Bazley's bounds for two particles on a 3-sphere, with softened dipolar repulsion

Two spin-½ fermions on the surface of a 3-sphere in ℝ⁴ have H = −½(∇₁² + ∇₂²) + V, with V = 30/(1 + r³) along the chord r, for unit radius. E is the lowest level of symmetry ¹D°, whose states are functions of r times (x₁y₂ − x₂y₁)(z₁ − z₂) + (x₁z₂ − x₂z₁)(y₁ − y₂).

Bounds are rounded outwards (lower ones down, upper ones up). Gaps come from the printed numbers.

Write the state as f(r) times the free state with orbital momenta 1 and 2. On f, H = 11/2 + K + V, and means ⟨…⟩ have the weight r⁶(4 − r²)^(3/2) on [0, 2]. Here Krᵏ = ¼k(k + 10) rᵏ − k(k + 5) rᵏ⁻², so Kr² = −14 + 6r² and Kr⁴ = −36r² + 14r⁴. ⟨Krᵏ⟩ = 0 and ⟨r⟩ = μ = (16384/3465)/π ≈ 1.505105 give ⟨r²⟩ = 7/3, ⟨r³⟩ = (32/13)μ, ⟨r⁴⟩ = 6, ⟨r⁵⟩ = (256/39)μ, ⟨r⁶⟩ = 33/2, ⟨r⁷⟩ = (4096/221)μ, ⟨r⁸⟩ = 143/3, ⟨r⁹⟩ = (229376/4199)μ and ⟨r¹¹⟩ = (2097152/12597)μ.

K has eigenfunctions f₀ = 1, f₁ = 1 − (3/7)r² and f₂ = 1 − r² + (2/9)r⁴, at 0, 6 and 14, and ⟨f₁²⟩ = ⟨1 − (6/7)r² + (9/49)r⁴⟩ = 1 − 2 + 54/49 = 5/49 and ⟨f₂²⟩ = ⟨1 − 2r² + (13/9)r⁴ − (4/9)r⁶ + (4/81)r⁸⟩ = 1 − 14/3 + 26/3 − 22/3 + 572/243 = 5/243. If P projects on the first n, Schwarz's inequality gives Bazley's V ≥ P(PV⁻¹P)⁻¹P. K plus this smaller operator is an n × n matrix with all other levels untouched, so its levels are lower bounds. V⁻¹ = (1 + r³)/30 needs
⟨f₀|1 + r³|f₀⟩ = ⟨1 + r³⟩ = 1 + (32/13)μ
⟨f₀|1 + r³|f₁⟩ = ⟨1 − (3/7)r² + r³ − (3/7)r⁵⟩ = 1 − 1 + (32/13)μ − (256/91)μ = −(32/91)μ
⟨f₁|1 + r³|f₁⟩ = ⟨1 − (6/7)r² + r³ + (9/49)r⁴ − (6/7)r⁵ + (9/49)r⁷⟩ = 5/49 + (2592/10829)μ
⟨f₀|1 + r³|f₂⟩ = ⟨1 − r² + r³ + (2/9)r⁴ − r⁵ + (2/9)r⁷⟩ = (32/1989)μ
⟨f₁|1 + r³|f₂⟩ = ⟨1 − (10/7)r² + r³ + (41/63)r⁴ − (10/7)r⁵ − (2/21)r⁶ + (41/63)r⁷ − (2/21)r⁹⟩ = −(14944/264537)μ
⟨f₂|1 + r³|f₂⟩ = ⟨1 − 2r² + r³ + (13/9)r⁴ − 2r⁵ − (4/9)r⁶ + (13/9)r⁷ + (4/81)r⁸ − (4/9)r⁹ + (4/81)r¹¹⟩ = 5/243 + (2848/60021)μ.
Normalized, V⁻¹ ≈ [[0.1568, −0.05523, 0.005627], [−0.05523, 0.1510, −0.06185], [0.005627, −0.06185, 0.1490]], which is inverted before rounding.
n = 1 gives the level 30/(1 + (32/13)μ) ≈ 6.376, but f₁ stays at 6, so only E − 11/2 ≥ 6.
For n = 2, inverting and adding K gives [[7.3190, 2.6766], [2.6766, 13.6006]], with lowest eigenvalue 10.4598 − √(3.1408² + 2.6766²) ≈ 6.333 < 14, so E − 11/2 ≥ 6.333.
For n = 3, inverting and adding K gives [[7.4462, 3.1421, 1.0229], [3.1421, 15.3038, 3.7428], [1.0229, 3.7428, 22.2248]], with lowest eigenvalue 6.339 < 24, so E − 11/2 ≥ 6.339.

Rayleigh–Ritz in the same functions gives upper bounds. Here are the bounds on E − 11/2, with gaps relative to V's shift of this level, about 6.34.
n | lower | upper | gap
1 | 6.000 | 7.461 | 23%
2 | 6.333 | 6.349 | 0.25%
4 | 6.339718 | 6.339805 | 0.0014%
8 | 6.3397813007 | 6.3397813055 | 7.6×10⁻⁸%
Inner projections and Rayleigh–Ritz on 8 powers of r, odd ones included (40 ms), give 6.3397813005 ≤ E − 11/2 ≤ 6.3397813054. Altogether 11.8397813007 ≤ E ≤ 11.8397813054.